Relaxation rate of a birth–death process with pairwise autocatalysis

A count n = 0, 1, 2, … rises by one at rate b(n) = 6 + 2n(n − 1) (inflow + pairwise autocatalysis) and falls by one at rate d(n) = 0.1n(n − 1)(n − 2) + 0.25n(n + 1) (three-body loss + recombination with an excess partner). Bound the generator's gap Δ, with no cut-off on n.

Bounds are rounded outwards (lower ones down, upper ones up), and the constant B in Hardy's inequality is rounded up. Percentages come from the printed bounds.

For any observable f, the differences f(n+1) − f(n) decay under a tridiagonal matrix whose row n is −d(n), a(n) = b(n) + d(n+1), −b(n+1). Constants drop out, so its lowest level is Δ. A positive trial vector with successive ratios v(n) gives Chen's Barta-type bound Δ ≥ inf κ(n), κ = a(n) − d(n)/v(n−1) − b(n+1)v(n).
With v = 1, κ = 0.3n² − 3.8n + 0.5, and runs 0.5, −3, −5.9, −8.2, −9.9, −11, −11.5, −11.4, −10.7, …. Its least value is at n = 6, and gives no bound.

From π(n+1)/π(n) = b(n)/d(n+1), the equilibrium π runs 2.3×10⁻⁶, 0.000028, 0.00011, 0.00031, 0.00075, 0.0017, 0.0034, 0.0064, 0.0112, 0.0182, 0.0274, 0.0386, 0.0511, 0.0635, 0.0745, 0.0828, 0.0873, 0.0876, 0.0838, 0.0766, 0.0669, 0.0561, …, with median 17. Hardy's inequality gives Δ ≥ 1/(4B), where B is the largest product of a tail's probability and the resistance Σ1/(πb) between it and the median. From the unrounded π, the largest on each side are 0.00003014 × 7134 for n ≤ 1 and 0.2176 × 0.07850 for n ≥ 21. So Δ ≥ 1/(4 × 0.216) ≥ 1.15.

To force κ ≥ x, take p(n) = b(n+1)v(n) from the pivots p(n) = a(n) − x − b(n)d(n)/p(n−1):
n | b | d | a | p at x = 3.51, rounded down | at 3.52, up
0 | 6 | 0 | 6.5 | 2.99 | 2.98
1 | 6 | 0.5 | 7.5 | 2.986 | 2.974
2 | 10 | 1.5 | 13.6 | 5.066 | 5.037
3 | 18 | 3.6 | 25.4 | 9.098 | 9.016
4 | 30 | 7.4 | 43.5 | 15.58 | 15.36
5 | 46 | 13.5 | 68.5 | 25.13 | 24.56
6 | 66 | 22.5 | 101 | 38.39 | 37.02
7 | 90 | 35 | 141.6 | 56.03 | 53
8 | 118 | 51.6 | 190.9 | 78.71 | 72.5
9 | 150 | 72.9 | 249.5 | 107 | 95.16
10 | 186 | 99.5 | 318 | 141.5 | 120
11 | 226 | 132 | 397 | 182.6 | 144.9
12 | 270 | 171 | 487.1 | 230.7 | 165
13 | 318 | 217.1 | 588.9 | 286.1 | 167
14 | 370 | 270.9 | 703 | 349.1 | 99.29
15 | 426 | 333 | 830 | 420.1 | −602.2
16 | 486 | 404 | 970.5 | 499.6 | –
17 | 550 | 484.5 | 1125.1 | 588.2 | –
18 | 618 | 575.1 | 1294.4 | 686.6 | –
19 | 690 | 676.4 | 1479 | 795.7 | –
20 | 766 | 789 | 1679.5 | – | –
As p(19) ≥ b(20), continue with v = 1. Then κ(20 + j) − 3.51 ≥ 0.3j² + 8.2j + 40.99 ≥ 0, so Δ ≥ 3.51. The pivot −602.2 shows that a finite block has a level at or below 3.52, so Δ ≤ 3.52.

The same two tests, with x optimized:
pivots kept | tail v | Δ ≥ | Δ ≤ | width over the best upper bound | seconds
4 | 1 | none | 4.01 | – | 0.05
8 | 1 | none | 3.573 | – | 0.04
12 | 1 | none | 3.527 | – | 0.04
16 | 1 | 2.55 | 3.5186 | 28% | 0.05
20 | 1 | 3.5131 | 3.51637 | 0.093% | 0.05
24 | 1 | 3.51533 | 3.51572 | 0.011% | 0.05
28 | 1 | 3.51550 | 3.51555 | 0.0014% | 0.04

So 3.51550 ≤ Δ ≤ 3.51555, a width of 0.0014% of the upper bound. Hardy reaches 33% of that bound. The test function n has ⟨b⟩/Var n ≈ 592.78/20.676, about 8.16 times that bound (uncertified).